# Anderson's bound from overlapping clusters, with boundary terms: one C–C π bond and two lone pairs of thioketene with its C1–H5 bond stretched to 2.25 Å

Thioketene (C₂H₂S, SMILES C=C=S, with its heavy atoms numbered from the left), with its C1–H5 bond stretched from 1.08 to 2.25 Å. Bond lengths in Å: C1–C2 1.29. We keep 6 electrons in 4 atom-centred combinations of RHF/6-31G* orbitals, and freeze the other 24. They are 1 = s(S), 2 = p(C1), 3 = p(C2), 4 = p(S). Only the Coulomb integrals (pp|qq) and the larger exchange integrals (pq|pq) are kept, and the mean field of the others is included in h. Off-diagonal elements of h that are smaller than 40 millihartree are dropped.

H = Σ h_pq E_pq + ½ Σ (pq|rs) (E_pq E_rs − δ_qr E_ps), where E_pq = a†_p↑ a_q↑ + a†_p↓ a_q↓. It is defined by these rounded integrals, in units of 10 millihartree, with h_pq = h_qp and (pq|rs) = (qp|rs) = (rs|pq). Any others are zero.
h11 = −252, h22 = −147, h33 = −190, h44 = −213, h23 = −16, h34 = −13
(11|11) = 56, (11|22) = 16, (11|33) = 25, (11|44) = 47, (22|22) = 61, (22|33) = 35, (22|44) = 18, (33|33) = 65, (33|44) = 29, (44|44) = 48
(14|14) = 9

Proved bounds are rounded outwards, and the gaps between them come from the printed numbers. Means, estimates and other approximate numbers below are rounded one at a time, so a list of them can miss its exact total in the last digit, and one that shows as zero may just be small. The bounds and gains that are used to compare choices come from unrounded coefficients, so a proof with rounded ones can differ from them. Choices that are combined are tuned again together, so their gains do not simply add.

The aim is to bound the lowest energy E of 6 electrons from below. If H is a sum of terms H_c on small clusters, and each has the lowest level e_c, then every H_c − e_c is a sum of squares, and E ≥ Σ e_c. Let z1 = E_11 − 1 be the excess of electrons in orbital 1, S1 its spin, T12 = E_12 + E_21 a hop and P12 = (E_12² + E_21²)/2 a pair hop, and so on.

## A trial state

For an upper bound use a Gutzwiller state ψ. Start from the determinant with these molecular orbitals, given as unnormalized combinations of orbitals 1 to 4:
two electrons in each of (1, 0, 0, 0), (0, 20, 13, 1) and (0, −3, 3, 20)
Expand it in occupations of the original orbitals, and multiply each term by g_p for every doubly occupied p, with g = (1, 0.45, 0.95, 0.65).
Summing exactly over its determinants gives ⟨z⟩ ≈ (1.00, 0.08, 0.04, 0.88) and E ≤ −807.83.

## Making H short-ranged

Choose a few clusters so that every hop and exchange integral lies in one, preferring those whose couplings are strong and share an orbital: A = {1, 3, 4} and B = {2, 3, 4}. We allow at most four clusters of three orbitals, and stop sooner if an extra one would add little in that respect.
In terms of the z, H has the constant −636.5, the linear terms −140.5 z1 − 47.5 z2 − 68.5 z3 − 99.5 z4, and the repulsion ½ Σ J_pq z_p z_q, with J_pq = (pp|qq) − ½ (pq|pq) for p ≠ q and J_pp = (pp|pp). An exchange integral also contributes (pq|pq)(P_pq − 2 S_p·S_q). The repulsion reaches beyond the clusters, so split it into a part that fits inside them and a long-ranged part W(z) that is a sum of squares when the charges add up to zero. The more is kept inside, the less is lost with W. Tuned numerically for clusters that share each term equally, and rounded, the part inside is
−16.9 z1² + 11.6 z2² + 5.8 z3² − 0.6 z4² + 6.5 z1 z3 − 3.9 z1 z4 − 10.3 z2 z3 − 21 z2 z4 − 16 z3 z4
Exact elimination shows that the rest, W, is nonnegative for charges that add up to zero. So W(z − m) ≥ 0 for m = (1, 0.1, 0, 0.9), which is near ⟨z⟩ and has the same sum as z. Dropping that square leaves W(z) − W(z − m), which has at most a constant and terms that are linear in z. Since Σ z = 2, we can also take a tuned chemical potential μ = 3.1 from every linear term and put it in the constant, which matters because the number of electrons in a cluster is not fixed. Then
H ≥ −742.185 − 10.44 z1 + 4.28 z2 − 8.07 z3 − 8.02 z4 − 16.9 z1² + 11.6 z2² + 5.8 z3² − 0.6 z4² + 6.5 z1 z3 − 3.9 z1 z4 − 10.3 z2 z3 − 21 z2 z4 − 16 z3 z4 − 18 S1·S4 + 9 P14 − 16 T23 − 13 T34

## Equal shares

Divide each term about equally among the clusters that contain it:
HA = −10.44 z1 − 4 z3 − 4 z4 − 16.9 z1² + 2.9 z3² − 0.3 z4² + 6.5 z1 z3 − 3.9 z1 z4 − 18 S1·S4 + 9 P14 − 8 z3 z4 − 6.5 T34
HB = 4.28 z2 − 4.07 z3 − 4.02 z4 + 11.6 z2² + 2.9 z3² − 0.3 z4² − 10.3 z2 z3 − 16 T23 − 21 z2 z4 − 8 z3 z4 − 6.5 T34

| cluster | lowest level, rounded down, with its three best numbers of electrons |
| --- | --- |
| A | −38.17 with 4 (singlet); −38.15 with 5 (doublet); −38.14 with 6 (singlet) |
| B | −28.93 with 4 (singlet); −28.18 with 5 (doublet); −28.91 with 6 (singlet) |

So E ≥ −742.185 − 38.17 − 28.93 = −809.285.

## Where the clusters disagree

The bound can be low because we dropped a square, or because the separate ground states of the clusters fail to fit together into one state of all the electrons. To fit, they must at least agree about the orbitals that they share. We compare seven types of operator on those orbitals: charges, squared charges, products of charges, hops, spin couplings, pair hops and hops times charges, by which we mean (z_p + z_q) T_pq. Here are the means in those ground states, for up to three operators of each type, on which they differ most.

| operator | in each cluster | in ψ |
| --- | --- | --- |
| z3 | −0.29 in A, 0.01 in B | 0.04 |
| z4 | 0.33 in A, 0.87 in B | 0.88 |
| z3² | 0.46 in A, 0.37 in B | 0.34 |
| z4² | 0.46 in A, 0.87 in B | 0.88 |
| z3 z4 | −0.42 in A, −0.08 in B | −0.04 |
| T34 | 1.80 in A, 0.71 in B | 0.69 |
| S3·S4 | −0.40 in A, −0.03 in B | −0.03 |
| P34 | 0.31 in A, 0.02 in B | 0.03 |
| (z3 + z4) T34 | 0.00 in A, 0.45 in B | 0.44 |

Adding x times an operator to one cluster and taking it from another leaves the sum unchanged. To first order it raises the bound by x times the difference of the means, so it should be added where its mean is larger. But that holds only until another level of a cluster becomes its lowest, which can be almost at once, as tuning μ tends to leave two levels nearly tied. So the means are only a guide. Even operators that aren't in H can be moved.

Here is the bound when some types of operator may be moved in the best way, with μ and the split of the repulsion tuned again each time (computed, not proved). With exactly equal shares it is about −809.20, and all the types together would give about −807.84. To find which of them matter, add them one at a time, best first. Stop at four, or once all the rest would gain less than 1 millihartree or 8% of the remaining gap to the upper bound. Besides rounding, two things can make a proof fall short of these bounds: its tuning favours small coefficients, and leaves W a safety margin.

Alone: charges, −807.84; squared charges, −808.23; products of charges, −808.83; hops, −808.61; spin couplings, −808.90; pair hops, −809.10; hops times charges, −809.20. Take the charges.

## A second bound

Tuned again for that choice, and rounded, the part inside is
15 z2² + 0.5 z3² + 21.4 z4² − 7.3 z1 z3 + 38.6 z1 z4 − 12.4 z2 z3 − 5.5 z3 z4
Exact elimination shows that the new W is also nonnegative for charges that add up to zero. With the same m, and μ = 1.7,
H ≥ −670.091 − 81.09 z1 − 13.9 z2 − 2.11 z3 − 90.82 z4 + 15 z2² + 0.5 z3² + 21.4 z4² − 7.3 z1 z3 + 38.6 z1 z4 − 12.4 z2 z3 − 5.5 z3 z4 − 18 S1·S4 + 9 P14 − 16 T23 − 13 T34

Letting the charges move, and rounding, gives
HA = −81.09 z1 + 7.5 z3 − 65 z4 + 0.3 z3² + 10.7 z4² − 7.3 z1 z3 + 38.6 z1 z4 − 18 S1·S4 + 9 P14 − 2.8 z3 z4 − 6.5 T34
HB = −13.9 z2 − 9.61 z3 − 25.82 z4 + 15 z2² + 0.2 z3² + 10.7 z4² − 12.4 z2 z3 − 16 T23 − 2.7 z3 z4 − 6.5 T34

| cluster | lowest level, rounded down, with its three best numbers of electrons |
| --- | --- |
| A | −99.03 with 4 (singlet); −99.08 with 5 (doublet); −99.09 with 6 (singlet) |
| B | −38.73 with 4 (singlet); −38.7 with 5 (doublet); −38.53 with 6 (singlet) |

So E ≥ −670.091 − 99.09 − 38.73 = −807.911.

The lower bound is at most 0.09 below the upper bound. Evaluating each nonnegative part in ψ shows where that slack lies.

| part | slack |
| --- | --- |
| the dropped square W(z − m) | 0.04 |
| cluster A, above its lowest level | 0.03 |
| cluster B, above its lowest level | 0.01 |
| rounding of the total and of the rows above | 0.01 |

## Result

So, rounding outwards, −807.92 ≤ E ≤ −807.83 is proved for this Hamiltonian. The window is 0.09 wide (about 0.90 millihartree). Diagonalizing in floating point gives E ≈ −807.84, which isn't part of the proof.

# The same method for 4 electrons in 4 orbitals of 2-azetidinone with its O–C2 bond stretched to 2.40 Å

2-azetidinone (C₃H₅NO, SMILES O=C1CCN1, with its heavy atoms numbered from the left), with its O–C2 bond stretched from 1.20 to 2.40 Å. Bond lengths in Å: C2–C3 1.53. We keep 4 electrons in 4 atom-centred combinations of RHF/6-31G orbitals, and freeze the other 34. They are 1 = sp(C2→C3), 2 = sp(C3→C2), 3 = sp(C2), 4 = p(O). Only the Coulomb integrals (pp|qq) and the larger exchange integrals (pq|pq) are kept, and the mean field of the others is included in h. Off-diagonal elements of h that are smaller than 30 millihartree are dropped.

H = Σ h_pq E_pq + ½ Σ (pq|rs) (E_pq E_rs − δ_qr E_ps), where E_pq = a†_p↑ a_q↑ + a†_p↓ a_q↓. It is defined by these rounded integrals, in units of 5 millihartree, with h_pq = h_qp and (pq|rs) = (qp|rs) = (rs|pq). Any others are zero.
h11 = −391, h22 = −314, h33 = −385, h44 = −177, h12 = −84, h13 = −15, h23 = −16, h34 = 18
(11|11) = 161, (11|22) = 96, (11|33) = 112, (11|44) = 43, (22|22) = 155, (22|33) = 64, (22|44) = 32, (33|33) = 136, (33|44) = 57, (44|44) = 160
(13|13) = 10

The aim is to bound the lowest energy E of 4 electrons from below.

## A trial state

For an upper bound use a Gutzwiller state ψ. Start from the determinant with these molecular orbitals, given as unnormalized combinations of orbitals 1 to 4:
two electrons in each of (9, 10, 0, 1) and (0, 0, 5, −2)
Expand it in occupations of the original orbitals, and multiply each term by g_p for every doubly occupied p, with g = (0.9, 0.8, 1, 0.3).
Summing exactly over its determinants gives ⟨z⟩ ≈ (−0.04, 0.03, 0.76, −0.75) and E ≤ −1056.06.

## Making H short-ranged

Choose a few clusters so that every hop and exchange integral lies in one, preferring those whose couplings are strong and share an orbital: A = {1, 2, 3} and B = {1, 3, 4}. We allow at most four clusters of three orbitals, and stop sooner if an extra one would add little in that respect.
In terms of the z, H has the constant −868, the linear terms −64.5 z1 − 44.5 z2 − 89 z3 + 35 z4, and the repulsion ½ Σ J_pq z_p z_q, with J_pq = (pp|qq) − ½ (pq|pq) for p ≠ q and J_pp = (pp|pp). An exchange integral also contributes (pq|pq)(P_pq − 2 S_p·S_q). The repulsion reaches beyond the clusters, so split it into a part that fits inside them and a long-ranged part W(z) that is a sum of squares when the charges add up to zero. Tuned numerically for clusters that share each term equally, and rounded, the part inside is
0.4 z1² + 20.7 z2² + 27.5 z3² + 104.7 z4² − 40.8 z1 z2 − 13.5 z1 z3 − 12.3 z1 z4 − 33.2 z2 z3 + 41.3 z3 z4
Exact elimination shows that the rest, W, is nonnegative for charges that add up to zero. So W(z − m) ≥ 0 for m = (0, 0, 0.8, −0.8), which is near ⟨z⟩ and has the same sum as z. Dropping that square leaves W(z) − W(z − m), which has at most a constant and terms that are linear in z. Since Σ z = 0, we can also take a tuned chemical potential μ = −2.9 from every linear term and put it in the constant, which matters because the number of electrons in a cluster is not fixed. Then
H ≥ −868.064 − 9.44 z1 + 10.56 z2 − 33.86 z3 + 89.98 z4 + 0.4 z1² + 20.7 z2² + 27.5 z3² + 104.7 z4² − 40.8 z1 z2 − 13.5 z1 z3 − 12.3 z1 z4 − 33.2 z2 z3 + 41.3 z3 z4 − 84 T12 − 15 T13 − 20 S1·S3 + 10 P13 − 16 T23 + 18 T34

## Equal shares

Divide each term about equally among the clusters that contain it:
HA = −4.7 z1 + 10.56 z2 − 16.9 z3 + 0.2 z1² + 20.7 z2² + 13.8 z3² − 40.8 z1 z2 − 84 T12 − 6.8 z1 z3 − 7.5 T13 − 10 S1·S3 + 5 P13 − 33.2 z2 z3 − 16 T23
HB = −4.74 z1 − 16.96 z3 + 89.98 z4 + 0.2 z1² + 13.7 z3² + 104.7 z4² − 6.7 z1 z3 − 7.5 T13 − 10 S1·S3 + 5 P13 − 12.3 z1 z4 + 41.3 z3 z4 + 18 T34

| cluster | lowest level, rounded down, with its three best numbers of electrons |
| --- | --- |
| A | −123.31 with 2 (singlet); −144.23 with 3 (doublet); −144.14 with 4 (singlet) |
| B | −46.22 with 2 (singlet); −46.17 with 3 (doublet); −46.17 with 4 (singlet) |

So E ≥ −868.064 − 144.23 − 46.22 = −1058.514.

## Where the clusters disagree

The bound can be low because we dropped a square, or because the separate ground states of the clusters fail to fit together into one state of all the electrons. Here are the means in those ground states, for up to three operators of each type, on which they differ most.

| operator | in each cluster | in ψ |
| --- | --- | --- |
| z1 | 0.04 in A, −0.97 in B | −0.04 |
| z3 | 0.03 in A, 0.74 in B | 0.76 |
| z1² | 0.42 in A, 0.97 in B | 0.42 |
| z3² | 0.04 in A, 0.76 in B | 0.76 |
| z1 z3 | −0.02 in A, −0.75 in B | −0.03 |
| T13 | 0.18 in A, 0.44 in B | 0.07 |
| S1·S3 | 0.02 in A, −0.02 in B | 0.00 |
| (z1 + z3) T13 | 0.16 in A, −0.08 in B | 0.03 |

Here is the bound when some types of operator may be moved in the best way, with μ and the split of the repulsion tuned again each time (computed, not proved). With exactly equal shares it is about −1058.34, and all the types together would give about −1056.71.

Alone: charges, −1058.22; squared charges, −1058.32; products of charges, −1058.31; hops, −1057.24; spin couplings, −1058.34; pair hops, −1058.34; hops times charges, −1057.95. Take the hops.

Adding next: charges, −1056.93; squared charges, −1057.00; products of charges, −1057.09; spin couplings, −1057.22; pair hops, −1057.24; hops times charges, −1057.23. Take the charges.

Adding next: squared charges, −1056.73; products of charges, −1056.79; spin couplings, −1056.91; pair hops, −1056.91; hops times charges, −1056.92. Take the squared charges.

## A second bound

Tuned again for that choice, and rounded, the part inside is
32.8 z1² + 45.3 z2² + 10.8 z3² + 80.2 z4² + 16.1 z1 z2 + 2.1 z1 z3 − 4.5 z1 z4 − 25.4 z2 z3
Exact elimination shows that the new W is also nonnegative for charges that add up to zero. With the same m, and μ = 11.6,
H ≥ −868 − 30.18 z1 − 10.18 z2 − 54.68 z3 + 69.32 z4 + 32.8 z1² + 45.3 z2² + 10.8 z3² + 80.2 z4² + 16.1 z1 z2 + 2.1 z1 z3 − 4.5 z1 z4 − 25.4 z2 z3 − 84 T12 − 15 T13 − 20 S1·S3 + 10 P13 − 16 T23 + 18 T34

Letting the hops, charges and squared charges move, and rounding, gives
HA = −26.1 z1 − 10.18 z2 − 5.4 z3 + 32.7 z1² + 45.3 z2² + 1.4 z3² + 16.1 z1 z2 − 84 T12 + 1.1 z1 z3 − 14.4 T13 − 10 S1·S3 + 5 P13 − 25.4 z2 z3 − 16 T23
HB = −4.08 z1 − 49.28 z3 + 69.32 z4 + 0.1 z1² + 9.4 z3² + 80.2 z4² + z1 z3 − 0.6 T13 − 10 S1·S3 + 5 P13 − 4.5 z1 z4 + 18 T34

| cluster | lowest level, rounded down, with its three best numbers of electrons |
| --- | --- |
| A | −144.21 with 2 (singlet); −144.2 with 3 (doublet); −144.18 with 4 (singlet) |
| B | −44.58 with 3 (doublet); −44.61 with 4 (singlet); −44.61 with 5 (doublet) |

So E ≥ −868 − 144.21 − 44.61 = −1056.82.

The lower bound is at most 0.76 below the upper bound.

| part | slack |
| --- | --- |
| the dropped square W(z − m) | 0.00 |
| cluster A, above its lowest level | 0.49 |
| cluster B, above its lowest level | 0.26 |
| rounding of the total and of the rows above | 0.01 |

## Result

So −1056.82 ≤ E ≤ −1056.06 is proved for this Hamiltonian. The window is 0.76 wide (about 3.8 millihartree). Diagonalizing in floating point gives E ≈ −1056.70, which isn't part of the proof.

# The same method for the π electrons of thiazole

Thiazole (C₃H₃NS, SMILES c1cscn1, with its heavy atoms numbered from the left). Bond lengths in Å: C1–C2 1.36; C4–N 1.28. We keep 6 electrons in 5 atom-centred combinations of RHF/6-31G* orbitals, and freeze the other 38. They are 1 = p(C1), 2 = p(C2), 3 = p(S), 4 = p(C4), 5 = p(N). Only the Coulomb integrals (pp|qq) are kept, and the mean field of the others is included in h. Off-diagonal elements of h that are smaller than 30 millihartree are dropped.

H = Σ h_pq E_pq + ½ Σ (pq|rs) (E_pq E_rs − δ_qr E_ps), where E_pq = a†_p↑ a_q↑ + a†_p↓ a_q↓. It is defined by these rounded integrals, in units of 10 millihartree, with h_pq = h_qp and (pq|rs) = (qp|rs) = (rs|pq). Any others are zero.
h11 = −171, h22 = −172, h33 = −175, h44 = −175, h55 = −186, h12 = −15, h15 = −14, h23 = −10, h34 = −10, h45 = −16
(11|11) = 62, (11|22) = 33, (11|33) = 19, (11|44) = 22, (11|55) = 34, (22|22) = 61, (22|33) = 27, (22|44) = 21, (22|55) = 22, (33|33) = 49, (33|44) = 27, (33|55) = 20, (44|44) = 62, (44|55) = 36, (55|55) = 74

The aim is to bound the lowest energy E of 6 electrons from below.

## A trial state

For an upper bound use a Gutzwiller state ψ. Start from the determinant with these molecular orbitals, given as unnormalized combinations of orbitals 1 to 5:
two electrons in each of (14, −6, −1, 43, 50), (−7, 10, 50, 13, −6) and (46, 50, 1, −15, 6)
Expand it in occupations of the original orbitals, and multiply each term by g_p for every doubly occupied p, with g = (0.7, 0.65, 0.8, 0.65, 0.65).
Summing exactly over its determinants gives ⟨z⟩ ≈ (0.04, 0.07, 0.77, 0.02, 0.10) and E ≤ −702.36.

## Making H short-ranged

Choose a few clusters so that every hop and exchange integral lies in one, preferring those whose couplings are strong and share an orbital: A = {1, 2, 3}, B = {1, 2, 5}, C = {1, 4, 5} and D = {3, 4, 5}. We allow at most four clusters of three orbitals, and stop sooner if an extra one would add little in that respect.
In terms of the z, H has the constant −618, the linear terms −32 z1 − 38.5 z2 − 57.5 z3 − 38 z4 − 37 z5, and the repulsion ½ Σ J_pq z_p z_q, with J_pq = (pp|qq). The repulsion reaches beyond the clusters, so split it into a part that fits inside them and a long-ranged part W(z) that is a sum of squares when the charges add up to zero. Tuned numerically for clusters that share each term equally, and rounded, the part inside is
19.2 z1² + 21.3 z2² + 0.6 z3² + 18.9 z4² + 23.6 z5² + 12.9 z1 z2 − 13.8 z1 z3 − 1.6 z1 z4 + 8.9 z1 z5 − 5.4 z2 z3 + 0.6 z2 z5 − 7.4 z3 z4 − 13.9 z3 z5 + 11 z4 z5
Exact elimination shows that the rest, W, is nonnegative for charges that add up to zero. So W(z − m) ≥ 0 for m = (0, 0.1, 0.8, 0, 0.1), which is near ⟨z⟩ and has the same sum as z. Dropping that square leaves W(z) − W(z − m), which has at most a constant and terms that are linear in z. Since Σ z = 1, we can also take a tuned chemical potential μ = 6.2 from every linear term and put it in the constant, which matters because the number of electrons in a cluster is not fixed. Then
H ≥ −632.84 − 7.44 z1 − 14.8 z2 − 18.83 z3 − 12.08 z4 − 11.26 z5 + 19.2 z1² + 21.3 z2² + 0.6 z3² + 18.9 z4² + 23.6 z5² + 12.9 z1 z2 − 13.8 z1 z3 − 1.6 z1 z4 + 8.9 z1 z5 − 5.4 z2 z3 + 0.6 z2 z5 − 7.4 z3 z4 − 13.9 z3 z5 + 11 z4 z5 − 15 T12 − 14 T15 − 10 T23 − 10 T34 − 16 T45

## Equal shares

Divide each term about equally among the clusters that contain it:
HA = −2.5 z1 − 7.4 z2 − 9.4 z3 + 6.4 z1² + 10.7 z2² + 0.3 z3² + 6.5 z1 z2 − 7.5 T12 − 13.8 z1 z3 − 5.4 z2 z3 − 10 T23
HB = −2.5 z1 − 7.4 z2 − 3.8 z5 + 6.4 z1² + 10.6 z2² + 7.9 z5² + 6.4 z1 z2 − 7.5 T12 + 4.5 z1 z5 − 7 T15 + 0.6 z2 z5
HC = −2.44 z1 − 6 z4 − 3.8 z5 + 6.4 z1² + 9.4 z4² + 7.9 z5² − 1.6 z1 z4 + 4.4 z1 z5 − 7 T15 + 5.5 z4 z5 − 8 T45
HD = −9.43 z3 − 6.08 z4 − 3.66 z5 + 0.3 z3² + 9.5 z4² + 7.8 z5² − 7.4 z3 z4 − 10 T34 − 13.9 z3 z5 + 5.5 z4 z5 − 8 T45

| cluster | lowest level, rounded down, with its three best numbers of electrons |
| --- | --- |
| A | −17.67 with 3 (doublet); −25.77 with 4 (singlet); −25.49 with 5 (doublet) |
| B | −4.79 with 2 (singlet); −14.89 with 3 (doublet); −14.91 with 4 (singlet) |
| C | −7.41 with 2 (singlet); −15.18 with 3 (doublet); −15.15 with 4 (singlet) |
| D | −17.71 with 3 (doublet); −26.3 with 4 (singlet); −26.29 with 5 (doublet) |

So E ≥ −632.84 − 25.77 − 14.91 − 15.18 − 26.3 = −715.

## Where the clusters disagree

The bound can be low because we dropped a square, or because the separate ground states of the clusters fail to fit together into one state of all the electrons. Here are the means in those ground states, for up to three operators of each type, on which they differ most.

| operator | in each cluster | in ψ |
| --- | --- | --- |
| z1 | 0.35 in A, −0.06 in B, −0.05 in C | 0.04 |
| z2 | −0.10 in A, 0.54 in B | 0.07 |
| z5 | 0.52 in B, −0.01 in C, 0.33 in D | 0.10 |
| z1² | 0.45 in A, 0.46 in B, 0.22 in C | 0.35 |
| z4² | 0.26 in C, 0.42 in D | 0.34 |
| z5² | 0.56 in B, 0.39 in C, 0.44 in D | 0.35 |
| z1 z2 | −0.31 in A, −0.26 in B | −0.23 |
| T12 | 1.63 in A, 1.36 in B | 1.62 |
| S1·S2 | −0.33 in A, −0.20 in B | −0.39 |
| P12 | 0.24 in A, 0.14 in B | 0.23 |
| (z1 + z2) T12 | 0.23 in A, 0.42 in B | 0.10 |
| z1 z5 | −0.26 in B, −0.18 in C | −0.06 |
| T15 | 1.39 in B, 1.24 in C | 0.83 |
| S1·S5 | −0.21 in B, −0.25 in C | −0.10 |
| (z1 + z5) T15 | 0.41 in B, −0.06 in C | 0.09 |
| z4 z5 | −0.21 in C, −0.31 in D | −0.22 |
| T45 | 1.41 in C, 1.64 in D | 1.59 |
| S4·S5 | −0.31 in C, −0.34 in D | −0.39 |
| P45 | 0.21 in C, 0.23 in D | 0.22 |
| (z4 + z5) T45 | 0.05 in C, 0.23 in D | 0.11 |

Here is the bound when some types of operator may be moved in the best way, with μ and the split of the repulsion tuned again each time (computed, not proved). With exactly equal shares it is about −714.89, and all the types together would give about −707.30.

Alone: charges, −709.66; squared charges, −712.32; products of charges, −714.58; hops, −714.43; spin couplings, −714.80; pair hops, −714.84; hops times charges, −713.94. Take the charges.

Adding next: squared charges, −708.19; products of charges, −709.58; hops, −709.55; spin couplings, −709.59; pair hops, −709.65; hops times charges, −709.44. Take the squared charges.

Adding next: products of charges, −708.18; hops, −708.08; spin couplings, −707.64; pair hops, −708.17; hops times charges, −707.91. Take the spin couplings.

## A second bound

Tuned again for that choice, and rounded, the part inside is
16.5 z1² + 21.6 z2² + 10 z3² + 18.8 z4² + 18.8 z5² + 9.7 z1 z2 − 9.9 z1 z3 − 4.6 z1 z4 + 1.4 z1 z5 + 3.7 z2 z3 − 5 z2 z5 + 0.4 z3 z4 − 12.6 z3 z5 + 5.7 z4 z5
Exact elimination shows that the new W is also nonnegative for charges that add up to zero. With the same m, and μ = −4.6,
H ≥ −636.893 + 1.31 z1 − 10.78 z2 − 24.11 z3 − 6.99 z4 + 0.02 z5 + 16.5 z1² + 21.6 z2² + 10 z3² + 18.8 z4² + 18.8 z5² + 9.7 z1 z2 − 9.9 z1 z3 − 4.6 z1 z4 + 1.4 z1 z5 + 3.7 z2 z3 − 5 z2 z5 + 0.4 z3 z4 − 12.6 z3 z5 + 5.7 z4 z5 − 15 T12 − 14 T15 − 10 T23 − 10 T34 − 16 T45

Letting the charges, squared charges and spin couplings move, and rounding, gives
HA = 7.3 z1 − 8.2 z2 − 13.1 z3 + 5.9 z1² + 19.2 z2² + 5.2 z3² + 4.8 z1 z2 − 7.5 T12 − 8 S1·S2 − 9.9 z1 z3 + 3.7 z2 z3 − 10 T23
HB = −6.1 z1 − 2.58 z2 + 0.2 z5 + 9.2 z1² + 2.4 z2² + 1.5 z5² + 4.9 z1 z2 − 7.5 T12 + 8 S1·S2 + 0.7 z1 z5 − 7 T15 − 5 z2 z5
HC = 0.11 z1 − 2.4 z4 − 7.8 z5 + 1.4 z1² + 1.5 z4² + 10 z5² − 4.6 z1 z4 + 0.7 z1 z5 − 7 T15 + 2.9 z4 z5 − 8 T45 + 7.7 S4·S5
HD = −11.01 z3 − 4.59 z4 + 7.62 z5 + 4.8 z3² + 17.3 z4² + 7.3 z5² + 0.4 z3 z4 − 10 T34 − 12.6 z3 z5 + 2.8 z4 z5 − 8 T45 − 7.7 S4·S5

| cluster | lowest level, rounded down, with its three best numbers of electrons |
| --- | --- |
| A | −16.48 with 2 (singlet); −16.52 with 3 (doublet); −16.51 with 4 (singlet) |
| B | −19.13 with 2 (singlet); −19.15 with 3 (doublet); −19.15 with 4 (singlet) |
| C | −19.61 with 2 (singlet); −19.58 with 3 (doublet); −19.58 with 4 (singlet) |
| D | −15.66 with 2 (singlet); −15.63 with 3 (doublet); −15.62 with 4 (singlet) |

So E ≥ −636.893 − 16.52 − 19.15 − 19.61 − 15.66 = −707.833.

The lower bound is at most 5.48 below the upper bound.

| part | slack |
| --- | --- |
| the dropped square W(z − m) | 0.08 |
| cluster A, above its lowest level | 1.63 |
| cluster B, above its lowest level | 1.15 |
| cluster C, above its lowest level | 1.10 |
| cluster D, above its lowest level | 1.51 |
| rounding of the total and of the rows above | 0.01 |

## Result

So, rounding outwards, −707.84 ≤ E ≤ −702.36 is proved for this Hamiltonian. The window is 5.48 wide (about 55 millihartree). Diagonalizing in floating point gives E ≈ −703.22, which isn't part of the proof.

# The same method for two Si–C σ bonds and one unpaired electron of the radical C=[Si]C

The radical C₂H₅Si (SMILES C=[Si]C, with its heavy atoms numbered from the left). Bond lengths in Å: C1–Si 1.78; Si–C3 1.91. We keep 5 electrons in 5 atom-centred combinations of ROHF/def2-SVP orbitals of the doublet, and freeze the other 26. They are 1 = sp(C1→Si), 2 = sp(Si→C1), 3 = sp(Si→C3), 4 = sp(C3→Si), 5 = sp(Si). Only the Coulomb integrals (pp|qq) and the larger exchange integrals (pq|pq) are kept, and the mean field of the others is included in h. Off-diagonal elements of h that are smaller than 40 millihartree are dropped.

H = Σ h_pq E_pq + ½ Σ (pq|rs) (E_pq E_rs − δ_qr E_ps), where E_pq = a†_p↑ a_q↑ + a†_p↓ a_q↓. It is defined by these rounded integrals, in units of 10 millihartree, with h_pq = h_qp and (pq|rs) = (qp|rs) = (rs|pq). Any others are zero.
h11 = −176, h22 = −164, h33 = −163, h44 = −168, h55 = −147, h12 = −35, h23 = −10, h24 = −5, h25 = −10, h34 = −29, h35 = −10
(11|11) = 77, (11|22) = 42, (11|33) = 28, (11|44) = 21, (11|55) = 28, (22|22) = 48, (22|33) = 37, (22|44) = 27, (22|55) = 34, (33|33) = 48, (33|44) = 39, (33|55) = 34, (44|44) = 74, (44|55) = 25, (55|55) = 40
(23|23) = 3, (25|25) = 3, (35|35) = 3

The aim is to bound the lowest energy E of 5 electrons from below.

## A trial state

For an upper bound use a Gutzwiller state ψ. Start from the determinant with these molecular orbitals, given as unnormalized combinations of orbitals 1 to 5:
two electrons in each of (50, 36, 3, −1, 7) and (−5, 4, 34, 50, 7)
one up electron in (−9, 3, 4, −12, 50)
Expand it in occupations of the original orbitals, and multiply each term by g_p for every doubly occupied p, with g = (0.75, 1, 1, 0.7, 1).
Summing exactly over its determinants gives ⟨z⟩ ≈ (0.18, −0.16, −0.19, 0.19, −0.02) and E ≤ −624.41.

## Making H short-ranged

Choose a few clusters so that every hop and exchange integral lies in one, preferring those whose couplings are strong and share an orbital: A = {1, 2, 3}, B = {1, 2, 5}, C = {2, 3, 4} and D = {2, 3, 5}. We allow at most four clusters of three orbitals, and stop sooner if an extra one would add little in that respect.
In terms of the z, H has the constant −507.5, the linear terms −18.5 z1 − 3 z2 − 4 z3 − 19 z4 − 9 z5, and the repulsion ½ Σ J_pq z_p z_q, with J_pq = (pp|qq) − ½ (pq|pq) for p ≠ q and J_pp = (pp|pp). An exchange integral also contributes (pq|pq)(P_pq − 2 S_p·S_q). The repulsion reaches beyond the clusters, so split it into a part that fits inside them and a long-ranged part W(z) that is a sum of squares when the charges add up to zero. Tuned numerically for clusters that share each term equally, and rounded, the part inside is
29.8 z1² + 0.9 z2² + 1.5 z3² + 24.6 z4² + 7.3 z5² + 10.3 z1 z2 − 3.1 z1 z3 + 6.7 z1 z5 − 10 z2 z3 − 8.4 z2 z4 − 3.2 z2 z5 + 4.2 z3 z4 − 2.6 z3 z5
Exact elimination shows that the rest, W, is nonnegative for charges that add up to zero. So W(z − m) ≥ 0 for m = (0.2, −0.2, −0.2, 0.2, 0), which is near ⟨z⟩ and has the same sum as z. Dropping that square leaves W(z) − W(z − m), which has at most a constant and terms that are linear in z. Since Σ z = 0, we can also take a tuned chemical potential μ = −8 from every linear term and put it in the constant, which matters because the number of electrons in a cluster is not fixed. Then
H ≥ −507.508 − 15.38 z1 + 0.08 z2 − 0.92 z3 − 15.88 z4 − 5.9 z5 + 29.8 z1² + 0.9 z2² + 1.5 z3² + 24.6 z4² + 7.3 z5² + 10.3 z1 z2 − 3.1 z1 z3 + 6.7 z1 z5 − 10 z2 z3 − 8.4 z2 z4 − 3.2 z2 z5 + 4.2 z3 z4 − 2.6 z3 z5 − 35 T12 − 10 T23 − 6 S2·S3 + 3 P23 − 5 T24 − 10 T25 − 6 S2·S5 + 3 P25 − 29 T34 − 10 T35 − 6 S3·S5 + 3 P35

## Equal shares

Divide each term about equally among the clusters that contain it:
HA = −7.7 z1 − 0.3 z3 + 14.9 z1² + 0.2 z2² + 0.5 z3² + 5.2 z1 z2 − 17.5 T12 − 3.1 z1 z3 − 3.3 z2 z3 − 3.3 T23 − 2 S2·S3 + P23
HB = −7.68 z1 − 3 z5 + 14.9 z1² + 0.2 z2² + 3.6 z5² + 5.1 z1 z2 − 17.5 T12 + 6.7 z1 z5 − 1.6 z2 z5 − 5 T25 − 3 S2·S5 + 1.5 P25
HC = −0.3 z3 − 15.88 z4 + 0.2 z2² + 0.5 z3² + 24.6 z4² − 3.3 z2 z3 − 3.3 T23 − 2 S2·S3 + P23 − 8.4 z2 z4 − 5 T24 + 4.2 z3 z4 − 29 T34
HD = 0.08 z2 − 0.32 z3 − 2.9 z5 + 0.3 z2² + 0.5 z3² + 3.7 z5² − 3.4 z2 z3 − 3.4 T23 − 2 S2·S3 + P23 − 1.6 z2 z5 − 5 T25 − 3 S2·S5 + 1.5 P25 − 2.6 z3 z5 − 10 T35 − 6 S3·S5 + 3 P35

| cluster | lowest level, rounded down, with its three best numbers of electrons |
| --- | --- |
| A | −30.68 with 2 (singlet); −31.49 with 3 (doublet); −31.5 with 4 (singlet) |
| B | −27.36 with 2 (singlet); −32.06 with 3 (doublet); −31.17 with 4 (singlet) |
| C | −50.79 with 2 (singlet); −50.78 with 3 (doublet); −50.83 with 4 (singlet) |
| D | −19 with 2 (singlet); −16.14 with 3 (doublet); −13.27 with 4 (singlet) |

So E ≥ −507.508 − 31.5 − 32.06 − 50.83 − 19 = −640.898.

## Where the clusters disagree

The bound can be low because we dropped a square, or because the separate ground states of the clusters fail to fit together into one state of all the electrons. Here are the means in those ground states, for up to three operators of each type, on which they differ most.

| operator | in each cluster | in ψ |
| --- | --- | --- |
| z2 | −0.14 in A, −0.15 in B, 1.00 in C, −0.65 in D | −0.16 |
| z3 | 0.96 in A, −0.24 in C, −0.37 in D | −0.19 |
| z5 | −0.01 in B, 0.02 in D | −0.02 |
| z2² | 0.45 in A, 0.45 in B, 1.00 in C, 0.68 in D | 0.45 |
| z3² | 0.96 in A, 0.45 in C, 0.53 in D | 0.45 |
| z5² | 0.05 in B, 0.45 in D | 0.08 |
| (z1 + z2) T12 | 0.04 in A, 0.01 in B | 0.02 |
| z2 z3 | −0.16 in A, −0.24 in C, 0.14 in D | 0.02 |
| T23 | 0.41 in A, −0.04 in C, 0.93 in D | 0.28 |
| S2·S3 | −0.01 in A, 0.00 in C, −0.09 in D | −0.01 |
| P23 | 0.00 in A, −0.01 in C, 0.07 in D | 0.01 |
| (z2 + z3) T23 | 0.21 in A, −0.01 in C, −0.53 in D | −0.05 |
| z2 z5 | −0.03 in B, −0.18 in D | −0.02 |
| T25 | 0.42 in B, 1.19 in D | 0.39 |
| S2·S5 | −0.01 in B, −0.15 in D | −0.02 |
| P25 | 0.03 in B, 0.13 in D | 0.02 |
| (z2 + z5) T25 | −0.07 in B, −0.41 in D | −0.05 |

Here is the bound when some types of operator may be moved in the best way, with μ and the split of the repulsion tuned again each time (computed, not proved). With exactly equal shares it is about −640.70, and all the types together would give about −631.65.

Alone: charges, −638.58; squared charges, −637.04; products of charges, −639.78; hops, −638.38; spin couplings, −639.15; pair hops, −640.39; hops times charges, −638.18. Take the squared charges.

Adding next: charges, −635.50; products of charges, −635.16; hops, −634.76; spin couplings, −635.26; pair hops, −636.68; hops times charges, −635.47. Take the hops.

Adding next: charges, −633.16; products of charges, −632.96; spin couplings, −634.31; pair hops, −634.44; hops times charges, −634.01. Take the products of charges.

Adding next: charges, −631.96; spin couplings, −632.76; pair hops, −632.78; hops times charges, −632.75. Take the charges.

## A second bound

Tuned again for that choice, and rounded, the part inside is
35.2 z1² + 6.3 z2² − 16.8 z3² + 19.2 z4² + 12.7 z5² + 21.1 z1 z2 − 16 z1 z3 + 17.5 z1 z5 − 22.9 z2 z3 − 8.4 z2 z4 + 7.6 z2 z5 − 19.6 z3 z4 − 15.5 z3 z5
Exact elimination shows that the new W is also nonnegative for charges that add up to zero. With the same m, and μ = −11.6,
H ≥ −507.504 − 14.36 z1 + 1.1 z2 + 0.12 z3 − 14.88 z4 − 4.88 z5 + 35.2 z1² + 6.3 z2² − 16.8 z3² + 19.2 z4² + 12.7 z5² + 21.1 z1 z2 − 16 z1 z3 + 17.5 z1 z5 − 22.9 z2 z3 − 8.4 z2 z4 + 7.6 z2 z5 − 19.6 z3 z4 − 15.5 z3 z5 − 35 T12 − 10 T23 − 6 S2·S3 + 3 P23 − 5 T24 − 10 T25 − 6 S2·S5 + 3 P25 − 29 T34 − 10 T35 − 6 S3·S5 + 3 P35

Letting the squared charges, hops, products of charges and charges move, and rounding, gives
HA = −3.8 z1 + 0.9 z2 + 0.8 z3 + 11.2 z1² + 3.7 z2² + 1.1 z3² + 10.2 z1 z2 − 8.2 T12 − 16 z1 z3 − 13.7 z2 z3 − 4.6 T23 − 2 S2·S3 + P23
HB = −10.56 z1 + 2.3 z2 − 1.8 z5 + 24 z1² + 1.6 z2² − 0.2 z5² + 10.9 z1 z2 − 26.8 T12 + 17.5 z1 z5 + 4.5 z2 z5 − 8.9 T25 − 3 S2·S5 + 1.5 P25
HC = −1.9 z2 − 1.6 z3 − 14.88 z4 + 0.5 z2² − 16.9 z3² + 19.2 z4² − 7.2 z2 z3 − 4.8 T23 − 2 S2·S3 + P23 − 8.4 z2 z4 − 5 T24 − 19.6 z3 z4 − 29 T34
HD = −0.2 z2 + 0.92 z3 − 3.08 z5 + 0.5 z2² − z3² + 12.9 z5² − 2 z2 z3 − 0.6 T23 − 2 S2·S3 + P23 + 3.1 z2 z5 − 1.1 T25 − 3 S2·S5 + 1.5 P25 − 15.5 z3 z5 − 10 T35 − 6 S3·S5 + 3 P35

| cluster | lowest level, rounded down, with its three best numbers of electrons |
| --- | --- |
| A | −15.44 with 3 (doublet); −15.42 with 4 (singlet); −15.44 with 5 (doublet) |
| B | −51.21 with 2 (singlet); −51.22 with 3 (doublet); −51.19 with 4 (singlet) |
| C | −50.75 with 2 (singlet); −50.78 with 4 (singlet); −50.78 with 6 (singlet) |
| D | −7.23 with 1 (doublet); −7.19 with 2 (singlet); −7.17 with 3 (doublet) |

So E ≥ −507.504 − 15.44 − 51.22 − 50.78 − 7.23 = −632.174.

The lower bound is at most 7.77 below the upper bound.

| part | slack |
| --- | --- |
| the dropped square W(z − m) | 0.05 |
| cluster A, above its lowest level | 0.89 |
| cluster B, above its lowest level | 1.39 |
| cluster C, above its lowest level | 1.80 |
| cluster D, above its lowest level | 3.63 |
| rounding of the total and of the rows above | 0.01 |

## Result

So, rounding outwards, −632.18 ≤ E ≤ −624.41 is proved for this Hamiltonian. The window is 7.77 wide (about 78 millihartree). Diagonalizing in floating point gives E ≈ −624.51, which isn't part of the proof.